Is there a gap in a qutrit chain with the moves 021 ↔ 120 and 111 ↔ 201 ↔ 210?

Each site of an infinite chain has the states |0⟩, |1⟩, |2⟩, and H = Σhᵢ, where hᵢ acts on 3 consecutive sites as P₁ + P₂, with orthogonal projectors on
P₁: |021⟩ − 2|120⟩
P₂: |111⟩ − |201⟩ − |210⟩
Bound Δ, the infimum of the positive spectrum over all finite defects and domain walls between zero-energy states.

All bounds are rounded outwards (lower ones down, upper ones up). The percentage width comes from the printed bounds, as does the factor after “at least”, which is rounded down.

The moves conserve the count N(1) + 2N(2). Up to period 3, the repeating patterns on which no term acts are 0, 2, 01, 02, 12, 001, 002, 011, 022, 112 and 122.

Upper bounds. H maps a finite defect in such patterns only to other shapes and positions of it, and any positive level among these is at least Δ (z is the Bloch phase per step, tried at ±1). A search of hundreds of defects for low levels gave these examples:
- …000 21 222… and …000 120 222… form a closed class, which stays in place. On it 5H = [[1,−2], [−2,4]]. Here there is 1 zero mode, and the next level is 1.
- …0202 1 2020… only hops, in steps of 2. On it 5H = 5 − 2z − 2z⁻¹. At z = 1 this is 1/5.
- …222 001112 000… belongs to a closed class of 21 shapes, which stays in place. Here there are 8 zero modes, and the next level is at most 0.1120, a root of 225x⁴ − 900x³ + 1080x² − 360x + 28.
- …020020 21 222… reaches more than 1000 shapes. Keeping 3, 10, 40, 200, 1000 of them, always adding the narrowest neighbour (widths up to 5, 10, 16, 22, 28), and minimizing ⟨H²⟩/⟨H⟩, which ignores zero modes, gives Δ ≤ 0.347, 0.0980, 0.0438, 0.0275, 0.0213.

On 4 sites, h₁+h₂ splits the strings on which it acts into connected classes:
0021 0120 (and 3 more with this spectrum): [[1,−2], [−2,4]]/5, eigenvalues 0, 1
0111 0201 0210 1200: [[5,−5,−5,0], [−5,5,5,0], [−5,5,8,−6], [0,0,−6,12]]/15, characteristic polynomial x²(15x² − 30x + 14), eigenvalues 0 (×2), (15 − √15)/15, (15 + √15)/15
0211 1111 1201 1210 2011 2101: [[3,0,−6,0,0,0], [0,10,−5,−5,−5,−5], [−6,−5,17,5,0,0], [0,−5,5,5,0,0], [0,−5,0,0,5,5], [0,−5,0,0,5,5]]/15, characteristic polynomial x³(x − 1)(45x² − 90x + 28), eigenvalues 0 (×3), (15 − √85)/15, 1, (15 + √85)/15
1110 2010 2100 (and 2 more with this spectrum): [[1,−1,−1], [−1,1,1], [−1,1,1]]/3, eigenvalues 0 (×2), 1

On 5 sites, h₁+h₂+h₃ has these lowest classes:
00211 01111 01201 01210 02011 02101 12001: [[3,0,−6,0,0,0,0], [0,10,−5,−5,−5,−5,0], [−6,−5,17,5,0,0,0], [0,−5,5,5,0,0,0], [0,−5,0,0,5,5,0], [0,−5,0,0,5,8,−6], [0,0,0,0,0,−6,12]]/15, characteristic polynomial x³(5x² − 10x + 3)(45x² − 90x + 43), eigenvalues 0 (×3), (5 − √10)/5, (15 − √10)/15, (15 + √10)/15, (5 + √10)/5
02021 02120 12020 (and 1 more with this spectrum): [[1,−2,0], [−2,5,−2], [0,−2,4]]/5, eigenvalues 0, 3/5, 7/5
02110 11110 12010 12100 20110 21010 (and 2 more with this spectrum): [[3,0,−6,0,0,0], [0,10,−5,−5,−5,−5], [−6,−5,17,5,0,0], [0,−5,5,5,0,0], [0,−5,0,0,5,5], [0,−5,0,0,5,5]]/15, characteristic polynomial x³(x − 1)(45x² − 90x + 28), eigenvalues 0 (×3), (15 − √85)/15, 1, (15 + √85)/15
the 14 strings connected to 02111: eigenvalues 0 (×6), 0.272, 0.364, 0.665, 0.916, …
11021 11120 20021 20120 21020: [[3,−6,0,0,0], [−6,17,0,−5,−5], [0,0,3,−6,0], [0,−5,−6,17,5], [0,−5,0,5,5]]/15, characteristic polynomial x²(x − 1)(15x² − 30x + 7), eigenvalues 0 (×2), (15 − 2√30)/15, 1, (15 + 2√30)/15

Lower bounds. Let εₘ be the least nonzero level of m consecutive terms with open ends. Terms more than 2 apart commute, so their products are ≥ 0, and ‖h‖ ≤ 1. Squaring the block and adding its translates, as Knabe did, then gives Δ ≥ (mεₘ − 2²)/(m − 2), which no length below makes positive. More flexibly, a semidefinite program makes Σᵢⱼhᵢhⱼ/(m − |i − j|) − γΣhᵢ/m + Y⊗1 − 1⊗Y ≥ 0 on the block, where Y acts on the excited states of m − 1 terms, within each class of strings that they connect. Over all translates Y cancels and only distant products are missing, so H² ≥ γH and Δ ≥ γ.
m | largest matrix | εₘ ≥ | in the class of | unknowns in Y | γ | seconds
3 | 14 | 0.2697 | 11021 | 16 | fails (≈ −0.40) | 0.04
4 | 31 | 0.2026 | 020211 | 107 | fails (≈ −0.11) | 0.1
5 | 70 | 0.1478 | 0111211 | 695 | fails (≈ −0.010) | 0.5
6 | 172 | 0.1275 | 01112111 | 4600 | 0.0115 | 21

What mattered at m = 6. Each version of that inequality is limited by a worst block state (uncertified), whose products at distance 0, 1, … add up to about the best γ, in units of its energy. With Y = 0 it has 2, 40, ≈0, 48, ≈0, 10% of its energy on successive terms, whereas Y forces equal shares.
version | % of its energy in the leading parts of h | products by distance | γ
Y = 0 | P₁: 60, P₂: 40 | 1.000, −0.059, −1.219, ≈0, ≈0, ≈0 | none
no products beyond distance 2 | P₂: 62, P₁: 38 | 1.000, −0.436, −0.727 | none
full | P₁: 50, P₂: 50 | 1.0000, −0.2582, −0.7303, ≈0, ≈0, ≈0 | 0.0115

So 0.0115 ≤ Δ ≤ 0.0213, a width of 46% of the upper bound. The level ε₆ exceeds Δ by a factor of at least 5.9.